Metropolis dynamics of an Ising chain with a three-spin coupling

Each site of an infinite chain has a spin + or −. A configuration's weight has a factor 3 for each triple of consecutive spins whose product is +. Each site flips at the rate min(1, new weight/old weight). Bound the generator's gap Δ in equilibrium.

All bounds are rounded outwards (lower ones down, upper ones up). The percentage width comes from the printed bounds.

Minus the generator is H = Σhᵢ, where hᵢ flips site i (the dot), and is a projector times the sum g of its two rates:
context | + → − | − → + | g
++·++ −−·−− | 1/27 | 1 | 28/27
++·+− ++·−− +−·−− −+·++ −−·++ −−·−+ | 1/3 | 1 | 4/3
++·−+ +−·++ +−·−+ −+·+− −+·−− −−·+− | 1 | 1/3 | 4/3
+−·+− −+·−+ | 1 | 1/27 | 28/27

Path coupling gives Δ ≥ κ if a one-site difference between two copies always heals faster, by κ, than it spreads. It spreads to a neighbour at the difference of that neighbour's two flip rates. The worst contexts, one for each net rate:
context | healing rate | spreading rates at offsets −2,−1,1,2 | net
++++·++−− | 28/27 | 8/27, 26/27, 2/3, 2/3 | −14/9
+++−·+−+− | 28/27 | 2/3, 2/3, 2/3, 2/3 | −44/27
++++·+++− | 28/27 | 8/27, 26/27, 26/27, 2/3 | −50/27
+++−·+−−− | 28/27 | 2/3, 2/3, 26/27, 2/3 | −52/27
++−−·−−++ | 28/27 | 2/3, 26/27, 26/27, 2/3 | −20/9
So it fails.

On 2 free sites (in parentheses) between fixed ones, the nonzero blocks of H are
++(++,+−,−+,−−)++ (and 3 more with this spectrum): [[2,−1,−1,0], [−27,54,0,−27], [−27,0,54,−27], [0,−9,−9,18]]/27, characteristic polynomial x(x − 2)(81x² − 222x + 64), eigenvalues 0, (37 − √793)/27, 2, (37 + √793)/27
++(++,+−,−+,−−)+− (and 3 more with this spectrum): [[10,−9,−1,0], [−27,54,0,−27], [−27,0,54,−27], [0,−9,−1,10]]/27, eigenvalues 0, 10/27, 2, 64/27
++(++,+−,−+,−−)−+ (and 7 more with this spectrum): [[4,−3,−1,0], [−1,2,0,−1], [−3,0,6,−3], [0,−3,−1,4]]/3, eigenvalues 0, 4/3 (×2), 8/3

On 3 free sites, the slowest blocks of H are
++(+++,++−,+−+,+−−,−++,−+−,−−+,−−−)++ (and 3 more with this spectrum): [[3,−1,−1,0,−1,0,0,0], [−27,63,0,−27,0,−9,0,0], [−27,0,81,−27,0,0,−27,0], [0,−9,−9,27,0,0,0,−9], [−27,0,0,0,63,−9,−27,0], [0,−27,0,0,−27,81,0,−27], [0,0,−9,0,−9,0,27,−9], [0,0,0,−27,0,−9,−27,63]]/27, characteristic polynomial x(3x² − 10x + 6)(243x⁵ − 2862x⁴ + 12546x³ − 24768x² + 20360x − 4032), eigenvalues 0, 0.282, (5 − √7)/3, 1.92, 2.40, …
++(+++,++−,+−+,+−−,−++,−+−,−−+,−−−)+− (and 7 more with this spectrum): [[11,−9,−1,0,−1,0,0,0], [−27,63,0,−27,0,−9,0,0], [−27,0,81,−27,0,0,−27,0], [0,−9,−1,19,0,0,0,−9], [−27,0,0,0,81,−27,−27,0], [0,−27,0,0,−9,63,0,−27], [0,0,−9,0,−9,0,45,−27], [0,0,0,−27,0,−9,−9,45]]/27, eigenvalues 0, 0.374, 1.02, 1.77, 2.16, …

The transfer matrix on ++, +−, −+, −− is [[3,1,0,0], [0,0,1,3], [1,3,0,0], [0,0,3,1]]. From (x − 4)(x³ − 16) = 0 its top eigenvalue is 4, with eigenvector (1, 1, 1, 1). So P(+++) = 3/16, P(++−) = 1/16, P(+−+) = 1/16, P(+−−) = 3/16, P(−++) = 1/16, P(−+−) = 3/16, P(−−+) = 3/16, P(−−−) = 1/16.

Upper bounds. A test function Σₓe^(ikx)uₓ gives Δ ≤ f/S, its Dirichlet form over its variance, per site. Below, [w] is 1 where the string w occurs and 0 elsewhere. For u = [+++] at k = 0, f sums probability × rate × |change|² over one direction of each move that contributes: ++(−→+)++ 1/256 × 1 × 9; ++(−→+)+− 3/256 × 1 × 4; ++(−→+)−+ 9/256 × 1/3 × 1; ++(−→+)−− 3/256 × 1 × 1; −+(−→+)++ 3/256 × 1 × 4; −+(−→+)+− 9/256 × 1/3 × 1; +−(−→+)++ 9/256 × 1/3 × 1; −−(−→+)++ 3/256 × 1 × 1. S is the Fourier sum of the covariances at all distances. The best few distinct bounds from each length of string, with k the best multiple of π/2 or π/3 for each u:
u | mean | covariance at distance 0, 1, … | k | S | f | Δ ≤
spin | 0 | 1, 0, 0 | 0 | 5/3 | 5/8 | 3/8
[++] | 1/4 | 3/16, 1/8, 5/64 | 0 | 41/48 | 15/64 | 45/164
[−−] | 1/4 | 3/16, 0, −3/64 | 2π/3 | 3/8 | 15/128 | 5/16
[+++] | 3/16 | 39/256, 27/256, 9/128 | 0 | 189/256 | 3/16 | 16/63
[−+−] | 3/16 | 39/256, −9/256, 0 | 2π/3 | 81/256 | 27/256 | 1/3
[++++] | 9/64 | 495/4096, 351/4096, 243/4096, 81/2048 | 0 | 2547/4096 | 329/2048 | 0.259
Optimizing u on 3, 4, 5, 7, 9 sites (4, 8, 16, 64, 256 parameters, 0.4 s) gives Δ ≤ 0.229, 0.214, 0.211, 0.207, 0.206 at k = 0.

Lower bounds. Let εₘ be the least nonzero level of m consecutive terms with the worst fixed boundary. Terms more than 2 apart commute, so their products are ≥ 0, and ‖h‖ ≤ 4/3. Squaring the block and adding its translates, as Knabe did, then gives Δ ≥ (mεₘ − 2² × 4/3)/(m − 2), which no length below makes positive. More flexibly, a semidefinite program makes Σᵢⱼhᵢhⱼ/(m − |i − j|) − γΣhᵢ/m + Y⊗1 − 1⊗Y ≥ 0 on the block, where Y acts on the excited states of m − 1 terms, within each class of strings that they connect. Over all translates Y cancels and only distant products are missing, so H² ≥ γH and Δ ≥ γ.
m | largest matrix | εₘ ≥ | that boundary | unknowns in Y | γ | seconds
3 | 8 | 0.2816 | ++…++ | 96 | 0.0969 | 0.05
4 | 16 | 0.2552 | ++…++ | 448 | 0.128 | 0.1
5 | 32 | 0.2215 | ++…++ | 1920 | 0.154 | 1
6 | 64 | 0.2114 | ++…++ | 7936 | 0.173 | 67
7 | 128 | 0.2058 | ++…++ | – | not run | 0.1
8 | 256 | 0.1989 | ++…++ | – | not run | 0.6

What mattered at m = 5. Each version of that inequality is limited by a worst block state (uncertified), whose products at distance 0, 1, … add up to about the best γ, in units of its energy. With Y = 0 it has 20.1, 24.4, 11.0, 24.4, 20.1% of its energy on successive terms (averaged over degenerate states), whereas Y forces equal shares.
version | % of its energy in the leading contexts | products by distance | γ
Y = 0 | ++·+−: 9.2, ++·−+: 9.2, +−·++: 9.2, +−·−−: 9.2, the rest: 63.2 | 1.265, −0.968, −0.379, 0.014, 0.003 | none
no products beyond distance 2 | ++·++: 14, +−·+−: 14, −+·−+: 14, −−·−−: 14, the rest: 44 | 1.167, −0.878, −0.177 | 0.110
full | ++·++: 11, +−·+−: 11, −+·−+: 11, −−·−−: 11, the rest: 55 (100% in all before rounding) | 1.200, −0.824, −0.252, 0.021, 0.010 | 0.154

So 0.173 ≤ Δ ≤ 0.206, a width of 16% of the upper bound.